# Onsager's bound, improved by the squares of the random-phase approximation: 6 electrons in 5 orbitals of ethynol with its C2–C1–H4 angle at 75°

Ethynol (C₂H₂O, SMILES C#CO, with its heavy atoms numbered from the left), with its C2–C1–H4 angle set to 75°. It lies in the xy plane. Bond lengths in Å: C1–C2 1.20. We keep 6 electrons in 5 localized RHF/cc-pVDZ orbitals, and freeze the other 16. Filled in the mean field: 1 = sp(O), 2 = sp(C1), 3 = πz(C1–C2). Empty: 4 = π*(C1–C2), 5 = πz*(C1–C2). The exchange integrals (pq|pq) listed below are rounded up, to keep the repulsion positive.

H = Σ h_pq E_pq + ½ Σ (pq|rs) (E_pq E_rs − δ_qr E_ps), where E_pq = a†_p↑ a_q↑ + a†_p↓ a_q↓. It is defined by these rounded integrals, in units of 10 millihartree, with h_pq = h_qp and (pq|rs) = (qp|rs) = (rs|pq). Any others are zero.
h11 = −259, h22 = −216, h33 = −224, h44 = −197, h55 = −191, h12 = 1, h14 = 1, h24 = 3, h35 = −3
(11|11) = 87, (11|22) = 18, (11|33) = 26, (11|44) = 32, (11|55) = 28, (22|22) = 58, (22|33) = 40, (22|44) = 40, (22|55) = 45, (33|33) = 50, (33|44) = 46, (33|55) = 49, (44|44) = 52, (44|55) = 46, (55|55) = 51
(12|12) = 1, (14|14) = 3, (15|15) = 1, (23|23) = 3, (24|24) = 6, (25|25) = 6, (34|34) = 2, (35|35) = 13, (45|45) = 2
(11|12) = 1, (11|14) = −10, (11|24) = −3, (11|35) = −6, (22|14) = 2, (22|24) = 6, (22|35) = 10, (33|14) = 2, (33|24) = −1, (33|35) = −2, (44|14) = 2, (44|24) = −2, (44|35) = −5, (55|14) = 2, (55|35) = 1
(23|25) = 3, (23|45) = 1, (24|35) = 4, (25|34) = 1, (25|45) = 1, (34|45) = −1

Proved bounds are rounded outwards, the gaps between them come from the printed numbers, and a number after “at most” is rounded up. Means, estimates and other approximate numbers below are rounded one at a time, so a list of them can miss its exact total in the last digit, and one that shows as zero may just be small. The bounds and gains that are used to compare choices come from unrounded coefficients, so a proof with rounded ones can differ from them. Choices that are combined are tuned again together, so their gains do not simply add.

The aim is to bound the lowest energy E of 6 electrons from below, by writing H as nonnegative operators plus a one-electron operator. Write E12 for E_pq with p = 1 and q = 2, n1 = E11, T12 = E12 + E21 and |A|² = A†A.

## The repulsion as a sum of squares

Measure the densities from their mean-field values: δn1 = n1 − 2, δn2 = n2 − 2, δn3 = n3 − 2, δn4 = n4 and δn5 = n5. Let X_pq be δn_p for p = q and T_pq for p < q, and W = ½ Σ (pq|rs) X_pq X_rs, summed over p ≤ q and r ≤ s. Then H − W = Σ h_pq E_pq + J − S. Here J is the mean field's Hartree potential less its Hartree energy, and S = ½ Σ (pr|rq) E_pq is the self-interaction:
J = −726 + 262 n1 + 232 n2 + 232 n3 + 236 n4 + 244 n5 + 2 T12 − 12 T14 + 4 T24 + 4 T35
S = 46 n1 + 37 n2 + 34 n3 + 32.5 n4 + 36.5 n5 + 0.5 T12 − 4 T14 + 2.5 T24 + 0.5 T35

Completing the square in each X in turn (a Cholesky factorization) writes W as a sum of squares of Hermitian operators, whose weights are all positive: δn1 44, δn2 27, δn3 10, δn4 4.2, δn5 0.77, T12 0.49, T14 0.43, T15 0.50, T23 1.5, T24 1.8, T25 1.5, T34 0.83, T35 2.7, T45 0.53. Dropping W, as Onsager did, leaves
H ≥ −726 − 43 n1 − 21 n2 − 26 n3 + 6.5 n4 + 16.5 n5 + 2.5 T12 − 7 T14 + 4.5 T24 + 0.5 T35
A one-electron operator is least when the lowest eigenvectors of its matrix are filled with two electrons each. Its eigenvalues, rounded down, are −44.39, −26.01, −21.18, 8.05 and 16.5, so E ≥ −726 − 2·44.39 − 2·26.01 − 2·21.18 = −909.16. Here and below, weights and slacks are shown rounded, but the weights' signs and the bounds on the eigenvalues were checked in exact arithmetic.

## A trial state

H is small enough to diagonalize numerically, so we use the ground state and its energy to choose a short trial state, allowing up to seven configurations and 26 determinants in all. For an upper bound, mix these configurations, where |2↑2↓0⟩ means a†_1↑ a†_1↓ a†_2↑ a†_3↑ a†_3↓ a†_4↓ acting on the vacuum, and so on:
φ1 = |22200⟩
φ2 = |22002⟩
φ3 = |2↑↑↓↓⟩ + |2↑↓↑↓⟩ − 2|2↑↓↓↑⟩ − 2|2↓↑↑↓⟩ + |2↓↑↓↑⟩ + |2↓↓↑↑⟩
φ4 = |20202⟩
φ5 = |20220⟩
φ6 = |2↑2↓0⟩ − |2↓2↑0⟩
φ7 = |22020⟩
The determinant |22200⟩ has the energy −2·259 − 2·216 − 2·224 + 87 + 58 + 50 + 4·18 + 4·26 + 4·40 − 2·1 − 2·3 = −875. By the Slater–Condon rules, the lower triangle of ⟨φi|H + 875|φj⟩ is
φ1: 0
φ2: 13, 87
φ3: −24, −18, 1068
φ4: 6, 3, 6, 99
φ5: 6, 0, −18, 2, 110
φ6: 2, 0, 90, 2, −14, 92
φ7: 2, 2, 6, 0, 3, 0, 68
Take ψ = 100 φ1 − 14 φ2 + 2 φ3 − 5 φ4 − 5 φ5 − 5 φ6 − 2 φ7. Then ⟨ψ|H + 875|ψ⟩ = −32187 and ⟨ψ|ψ⟩ = 10348, so E ≤ −875 − 32187/10348 ≤ −878.11.

## Where the slack is

Dropping W treats every X as if it could stay at zero. But in |22200⟩ a transition density T_ia, from an orbital i to an emptier orbital a, has ⟨T_ia²⟩ = n_i − n_a, so the loss should be near ½ Σ (n_i − n_a)(ia|ia) = 3 + 1 + 6 + 6 + 2 + 13 = 31. The bounds are in fact about 31.05 apart, of which ⟨W⟩ in ψ is 26.30, and 4.75 is the one-electron operator's mean in ψ above its minimum.

## Squares that nearly vanish on the ground state

The de-excitation E_ia gives zero on the mean-field state, so a square built around it wastes little. With a little T_ia added, w E_ia + c T_ia = (w + c) E_ia + c E_ai has the form of an annihilation operator of the random-phase approximation. For any C = Σ c_pq X_pq and w > 0,
|w E_ia + C|²/w = w E_ai E_ia + ½ (T_ia C + C T_ia) + C²/w + ½ [E_ai − E_ia, C].
The two middle terms come out of W. The commutator is a one-electron operator, by [E_pq, E_rs] = δ_qr E_ps − δ_ps E_rq. The first term has to be paid for by the gap between the two orbitals' levels, which are the coefficients of n_i and n_a in the bound on H above. The operator E_ai E_ia is at most 2, and vanishes if a is empty or i is full, so for any split w = u + v with u, v ≥ 0,
2u (2 − n_i) + 2v n_a − w E_ai E_ia ≥ 0.
Subtracting this from H raises level i by 2u and lowers level a by 2v. For an estimate take C = c T_ia alone. It uses up the term ½ K T_ia² of W, where K = (ia|ia), when c + c²/w = K/2, and its commutator c (n_a − n_i) then gains c for each electron that i has more than a. The levels meet when 2w + 2c reaches their gap Δ, which gives c = KΔ/(2K + 2Δ).

| excitation i → a | K | Δ | c | w | estimated gain |
| --- | --- | --- | --- | --- | --- |
| 1 → 4 | 3 | 49.5 | 1.41 | 23.3 | 2.8 |
| 1 → 5 | 1 | 59.5 | 0.5 | 29.3 | 1.0 |
| 2 → 4 | 6 | 27.5 | 2.46 | 11.3 | 4.9 |
| 2 → 5 | 6 | 37.5 | 2.6 | 16.2 | 5.2 |
| 3 → 4 | 2 | 32.5 | 0.94 | 15.3 | 1.9 |
| 3 → 5 | 13 | 42.5 | 5.0 | 16.3 | 10.0 |

Excitations that share an orbital have to share its distance from the Fermi level, so begin with the best set that share none, leaving out any that gains under a tenth as much as the largest. That is 2 → 4 and 3 → 5, for an estimated gain of 14.9. Once T_ia² is used up, W can stay positive only if its other terms with T_ia go too. So each further X_pq enters C with about (ia|pq)/(1 + 2c/w), less whatever any other squares already take of that coupling. Since all the levels have to fit around one Fermi level, we take w and its split into u and v from a numerical optimization of every coefficient, and then tune them to suit this rule for C.

For 2 → 4 take u = 7 and v = 0:
28 − 14 n2 − 7 E42E24 ≥ 0
|7 E24 + C24|²/7 ≥ 0, with C24 = 2.15 T24 − 1.4 δn1 + 2.9 δn2 − 0.5 δn3 − 0.8 δn4 − 0.1 δn5 + 0.83 T35
½ [E42 − E24, C24] = −2.15 n2 + 2.15 n4 + 1.85 T24

For 3 → 5 take u = 10 and v = 3:
40 − 20 n3 + 6 n5 − 13 E53E35 ≥ 0
|13 E35 + C35|²/13 ≥ 0, with C35 = 4.7 T35 − 3.3 δn1 + 5.4 δn2 − 1.1 δn3 − 2.8 δn4 + 0.6 δn5 + 1.54 T24
½ [E53 − E35, C35] = −4.7 n3 + 4.7 n5 − 0.85 T35

Subtract all these nonnegative operators from H. An exact Cholesky factorization confirms that what remains of W is still a sum of squares. Its terms in the T_ia² are roughly
1.5 T14² + 0.50 T15² + 0.0072 T24² + 3.0 T25² + 1.0 T34² + 0.0024 T35²
Dropping it leaves
H ≥ −794 − 43 n1 − 4.85 n2 − 1.3 n3 + 4.35 n4 + 5.8 n5 + 2.5 T12 − 7 T14 + 2.65 T24 + 1.35 T35
Its eigenvalues, rounded down, are −44.23, −5.13, −1.55, 5.84 and 6.04, so E ≥ −794 − 2·44.23 − 2·5.13 − 2·1.55 = −895.82.

The lower bound is at most 17.71 below the upper bound. Evaluating each nonnegative part in ψ shows where that slack lies.

| part | slack |
| --- | --- |
| the bound on E42E24 | 0.12 |
| the square for 2 → 4 | 1.11 |
| the bound on E53E35 | 0.57 |
| the square for 3 → 5 | 0.90 |
| what remains of W | 11.48 |
| the one-electron part | 3.54 |
| rounding of the total and of the rows above | −0.01 |

## What to add next

- A square for another excitation takes its exchange integral out of W, but competes for the same gaps.
- The bound on E_ai E_ia is loose when both electrons have moved from i to a. Squares of pair operators can put that slack to use. A plain square leaves a loss of K − 2c = K²/(K + Δ), which is roughly twice the pair's true correlation energy, so they should win back about half of that.
- Any sum q of the δn is an integer, so q(q + 1) ≥ 0 and q(q − 1) ≥ 0. Subtracting a multiple of the first spends some of W to lower those orbitals' levels, and of the second to raise them, which can leave more room for u and v.
- A leftover term in T_ia lets the one-electron part mix i and a without paying any repulsion. Centring the squares on another density adds that density's potential, which can cancel the term.

With every coefficient optimized numerically, the inequalities used so far would give about −895.16. The table has a selection of candidates. The last column is how much each candidate would add to that, optimized in the same way (computed, not proved).

| candidate | evidence | gain |
| --- | --- | --- |
| a square for 1 → 4 | what remains of W's T14² term is 3.0 in ψ, and level 4 is now 47.4 above level 1 | 4.29 |
| a square for 1 → 5 | what remains of W's T15² term is 1.0 in ψ, and level 5 is now 48.8 above level 1 | 0.68 |
| a square for 2 → 5 | what remains of W's T25² term is 5.2 in ψ, and level 5 is now 10.7 above level 2 | 3.62 |
| a square for 3 → 4 | what remains of W's T34² term is 1.9 in ψ, and level 4 is now 5.7 above level 3 | 1.34 |
| pair squares for 2 → 4 | ½ K²/(K + Δ) ≈ 0.54 | 0.74 |
| pair squares for 3 → 5 | ½ K²/(K + Δ) ≈ 1.52 | 0.93 |
| an upward shift of levels 2 and 4 | now at −4.9 and 4.4 | 0.10 |
| a downward shift of levels 3 and 5 | now at −1.3 and 5.8 | 0.00 |
| new centres | T14 has the coefficient −7.0, and level 4 is now 47.4 above level 1 | 2.13 |

Go through the best candidates in order of gain, keeping each that still adds enough to those already kept, up to three now and two more in a second and last round. What counts as enough is set afresh in each round, from its best gain and the distance to the upper bound. Take a square for 1 → 4, a square for 2 → 5 and new centres, for a bound of about −885.56.

After that the others would add: a square for 1 → 5, 0.80; a square for 3 → 4, 0.95; pair squares for 2 → 4, 0.53; pair squares for 3 → 5, 1.11; an upward shift of levels 2 and 4, 0.01; a downward shift of levels 3 and 5, 0.00.

Take pair squares for 3 → 5 and a square for 3 → 4 as well, for a bound of about −883.48.

## The improved proof

Start again from Onsager's form of H, with new weights and with operators D in place of the C. The weights are found as before, and the D follow the same rule as the C. With that rule and the rounding, the proof can fall short of the optimized bound.

With the pair operator P_p = a_p↓ a_p↑, the bound on E_ai E_ia still holds after subtracting 2u |P_i†|² + 2v |P_a|². Put in their place 2u |P_i† + t P_a†|² + 2v |P_a + t P_i|², which nearly vanish if −t is near the amplitude for moving the pair from i to a. Since 2 (P_a†P_i + P_i†P_a) = T_ia² − 2 E_ai E_ia + n_a − n_i, 2|P_i|² ≤ n_i and 2|P_a†|² ≤ 2 − n_a, that gives
2u (2 − n_i) + 2v n_a + ½ s (T_ia² + n_a − n_i) + u t² (2 − n_a) + v t² n_i − w E_ai E_ia ≥ 0,
where s = 2 (u + v) t and w = u + v + s. We round u t² and v t² up.

For 2 → 4 take u = 7 and v = 0:
28 − 14 n2 − 7 E42E24 ≥ 0
|7 E24 + D24|²/7 ≥ 0, with D24 = 2.13 T24 − 1.3 δn1 + 2.8 δn2 − 0.4 δn3 − 0.8 δn4 − 0.1 δn5 + 0.85 T35
½ [E42 − E24, D24] = −2.13 n2 + 2.13 n4 + 1.8 T24

For 3 → 5 take u = 9.5, v = 1.1 and s = 4, so that t ≈ 0.19:
38.68 − 20.96 n3 + 3.86 n5 + 2 T35² − 14.6 E53E35 ≥ 0
|14.6 E35 + D35|²/14.6 ≥ 0, with D35 = 3.53 T35 − 3.8 δn1 + 6.3 δn2 − 1.3 δn3 − 3.2 δn4 + 0.7 δn5 + 1.77 T24
½ [E53 − E35, D35] = −3.53 n3 + 3.53 n5 − T35

For 1 → 4 take u = 18.6 and v = 0:
74.4 − 37.2 n1 − 18.6 E41E14 ≥ 0
|18.6 E14 + D14|²/18.6 ≥ 0, with D14 = 1.39 T14 − 8.7 δn1 + 1.7 δn2 + 1.7 δn3 + 1.7 δn4 + 1.7 δn5
½ [E41 − E14, D14] = −1.39 n1 + 1.39 n4 − 5.2 T14

For 2 → 5 take u = 3.3 and v = 2.1:
13.2 − 6.6 n2 + 4.2 n5 − 5.4 E52E25 ≥ 0
|5.4 E25 + D25|²/5.4 ≥ 0, with D25 = 2.13 T25 + 1.7 T23 + 0.42 T34 + 0.6 T45
½ [E52 − E25, D25] = −2.13 n2 + 2.13 n5 − 0.3 T24 + 0.85 T35

For 3 → 4 take u = 1.7 and v = 0:
6.8 − 3.4 n3 − 1.7 E43E34 ≥ 0
|1.7 E34 + D34|²/1.7 ≥ 0, with D34 = 0.68 T34 − 0.1 T23 + 0.13 T25 − 0.6 T45
½ [E43 − E34, D34] = −0.68 n3 + 0.68 n4 − 0.05 T24 + 0.3 T35

To recentre, replace each X by X − x in the D and in what remains of W, and each E_ia in its square by E_ia − x_ia/2. These squares stay nonnegative, and the commutators don't change. The x are tuned numerically along with the weights, and x_ia tends to have the opposite sign to the leftover coefficient of T_ia:
−0.08 for δn2, −0.08 for δn3, 0.06 for δn4, 0.1 for δn5, −0.04 for T12, 0.08 for T14, −0.28 for T24, 0.1 for T35
The old squares minus the new ones is linear in the X, and joins the one-electron part. It is Σ (pq|rs) x_pq (X_rs − ½ x_rs) + ½ Σ (w − 2s) x_ia (T_ia − ½ x_ia). That comes to
−0.18506 + 0.6 n1 − 1.46 n2 + 0.7 n3 + 1.06 n4 + 0.6 n5 − 0.04 T12 + 0.984 T14 − 2.78 T24 − 0.33 T35

Subtract all these nonnegative operators from H. An exact Cholesky factorization confirms that what remains of W is still a sum of squares. Its terms in the T_ia² are roughly
0.0061 T14² + 0.50 T15² + 0.0073 T24² + 0.020 T25² + 0.015 T34² + 0.013 T35²
Dropping it leaves
H ≥ −887.26506 − 3.81 n1 + 2.4 n2 + 3.27 n3 + 3.36 n4 + 3.38 n5 + 2.46 T12 − 0.816 T14 + 0.27 T24 + 0.02 T35
Its eigenvalues, rounded down, are −4.76, 3.25, 3.26, 3.38 and 3.45, so E ≥ −887.26506 − 2·4.76 + 2·3.25 + 2·3.26 = −883.76506.

The lower bound is at most 5.66 below the upper bound. Evaluating each nonnegative part in ψ shows where that slack lies.

| part | slack |
| --- | --- |
| the bound on E42E24 | 0.12 |
| the square for 2 → 4 | 0.98 |
| the bound on E53E35 | 0.11 |
| the square for 3 → 5 | 0.38 |
| the bound on E41E14 | 0.00 |
| the square for 1 → 4 | 0.25 |
| the bound on E52E25 | 0.30 |
| the square for 2 → 5 | 1.18 |
| the bound on E43E34 | 0.15 |
| the square for 3 → 4 | 0.49 |
| what remains of W | 1.50 |
| the one-electron part | 0.19 |
| rounding of the total and of the rows above | 0.01 |

## Result

So, rounding outwards, −883.77 ≤ E ≤ −878.11 is proved for this Hamiltonian. The window is 5.66 wide (about 57 millihartree), against the 3.11 by which the upper bound lies below the mean-field determinant. Diagonalizing in floating point gives E ≈ −878.26, which isn't part of the proof.